35 particles with the Coulomb repulsion 1/r in a periodic 2D cell

35 identical classical particles lie in a periodic cell of area 35, which is a 60° rhombus. They and their images interact by v(r) = 1/r, in a uniform neutralizing background. Enclose e₀, the least value of the energy per particle e.

Bounds, including those on the frustration, are rounded outwards (lower ones down, upper ones up) after allowing for numerical error, which can move even a round value. Gaps come from the printed bounds.

The edges are 6.357, 6.357, and the wave exp(2πik·x) with indices (n₁ n₂) has k² = q/30.311, where q = n₁² + n₂² − n₁n₂. Take Ewald's split v = s + w with s = erfc(√π r)/r, and let a hat denote the Fourier transform. Then e = b + ½ Σ s(r) + ½ Σ m ŵ(k). The first sum is over a particle's partners and images, averaged over particles, and the second over k ≠ 0, with m = |Σ exp(2πik·x)|²/1225. The constant is b = [−ŝ(0) − w(0)]/2 = −2. Both sums are nonnegative, so e₀ ≥ −2.0001.

A Bravais lattice fits if its reciprocal basis has integer indices with determinant ±35. The best found are:
basis | q | first three r (partners) | ½ Σ s | ½ Σ m ŵ | e, at most
(1 6) (6 1) | 31, 31 | 1.011 (4), 1.271 (2), 1.573 (2) | 0.023423 | 0.023423 | −1.95315
(5 0) (1 7) | 25, 43 | 0.908 (2), 1.191 (4), 1.752 (4) | 0.0299 | 0.0299 | −1.9402
(5 5) (2 −5) | 25, 39 | 0.908 (2), 1.134 (2), 1.271 (2) | 0.03023 | 0.03023 | −1.9395
(5 5) (4 −3) | 25, 37 | 0.908 (2), 1.105 (2), 1.371 (2) | 0.0308 | 0.0308 | −1.9384
The best of 304 numerical descents is lower by 0.00215. A particle's nearest partners average 0.34 at 0.97, 0.69 at 0.98–1.00, 0.69 at 1.02–1.03, 0.69 at 1.04–1.05, 0.34 at 1.07 and 1.71 at 1.08–1.11, and its verified energy gives e₀ ≤ −1.95530.

Following Delsarte and Yudin, move a function g(x) = Σ g_k cos(2πk·x)/35 from the first sum to the second. Both stay nonnegative if g lies below s summed over images and g_k ≥ −ŵ(k), and the bound rises by [g₀ − g(0)]/2. Linear programs find g, and Taylor bounds on boxes prove the inequality. Gaps are relative to the 0.0447 between b and the upper bound. Unused waves have g_k = 0, so their ½ Σ m ŵ is dropped, which is listed for the best trial on the same scale. The relaxed (dual) optimum can give an unused wave an impossible m ≤ −0.002, and the first with k² < 5.5 is named.
q up to | waves | lower bound | gap | dropped | violated | seconds
9 | 36 | −1.9953 | 89% | 50% | m(4 2) = −0.23 | 0.2
19 | 72 | −1.9851 | 67% | 47% | m(5 4) = −0.26 | 0.1
31 | 120 | −1.9804 | 56% | 29% | m(7 6) = −0.081 | 0.2
67 | 252 | −1.96025 | 11% | under 0.1% | m(9 8) = −0.036 | 0.2
100 | 366 | −1.96003 | 11% | under 0.1% | m(12 9) = −0.0056 | 0.4
151 | 558 | −1.95999 | 10% | under 0.1% | m(13 12) = −0.012 | 0.7
So −1.95999 ≤ e₀ ≤ −1.95530.

Some waves of the best certificate, with m averaged over those related by symmetry (uncertified; 0 means zero within the solvers' tolerance):
indices | number | q | k | ŵ | ŵ + g_k | m, relaxed | m, trial
(1 1) | 6 | 1 | 0.182 | 3.57 | 3.58 | 0 | 5×10⁻⁶
(2 1) | 6 | 3 | 0.315 | 1.37 | 1.36 | 0 | 3×10⁻⁵
(2 2) | 6 | 4 | 0.363 | 0.998 | 0.985 | 0 | 3×10⁻⁵
(4 2) | 6 | 12 | 0.629 | 0.182 | 0.151 | 0 | 0.0003
(4 3) | 12 | 13 | 0.655 | 0.154 | 0.122 | 0 | 0.00043
(4 4) | 6 | 16 | 0.727 | 0.0944 | 0.0645 | 0 | 0.00061
(5 3) | 12 | 19 | 0.792 | 0.0596 | 0.0320 | 0 | 0.00086
(5 4) | 12 | 21 | 0.832 | 0.0444 | 0.0197 | 0 | 0.0022
(5 5) | 6 | 25 | 0.908 | 0.0251 | 0.00540 | 0 | 0.014
(6 3) | 6 | 27 | 0.944 | 0.0191 | 0.0022 | 0 | 0.012
(6 4) | 12 | 28 | 0.961 | 0.0166 | 0.0011 | 0 | 0.018
(6 5) | 12 | 31 | 1.011 | 0.0111 | 0 | 0.086 | 0.059
(6 6) | 6 | 36 | 1.090 | 0.00578 | 0 | 0.76 | 0.70
(7 4) | 12 | 37 | 1.105 | 0.00508 | 0 | 0.039 | 0.010
(7 5) | 12 | 39 | 1.134 | 0.00394 | 0.00043 | 0 | 0.0097
(7 6) | 12 | 43 | 1.191 | 0.00238 | 0.0012 | 0 | 0.014
(8 4) | 6 | 48 | 1.258 | 0.00128 | 0.0020 | 0 | 0.0062
(7 7) | 6 | 49 | 1.271 | 0.00113 | 0.0023 | 0 | 0.0047
(8 5) | 12 | 49 | 1.271 | 0.00113 | 0.0023 | 0 | 0.0043
(8 6) | 12 | 52 | 1.310 | 0.000784 | 0.0026 | 0 | 0.0060
Over all waves, and from unrounded values, the trial's ½ Σ (ŵ + g_k) m is 57% of the gap, with 7% from (4 3), and its pairs' s − g is the rest.

The infinite triangular crystal has e = −1.960516. This cell provably frustrates it, by between 0.00052 and 0.0053 per particle.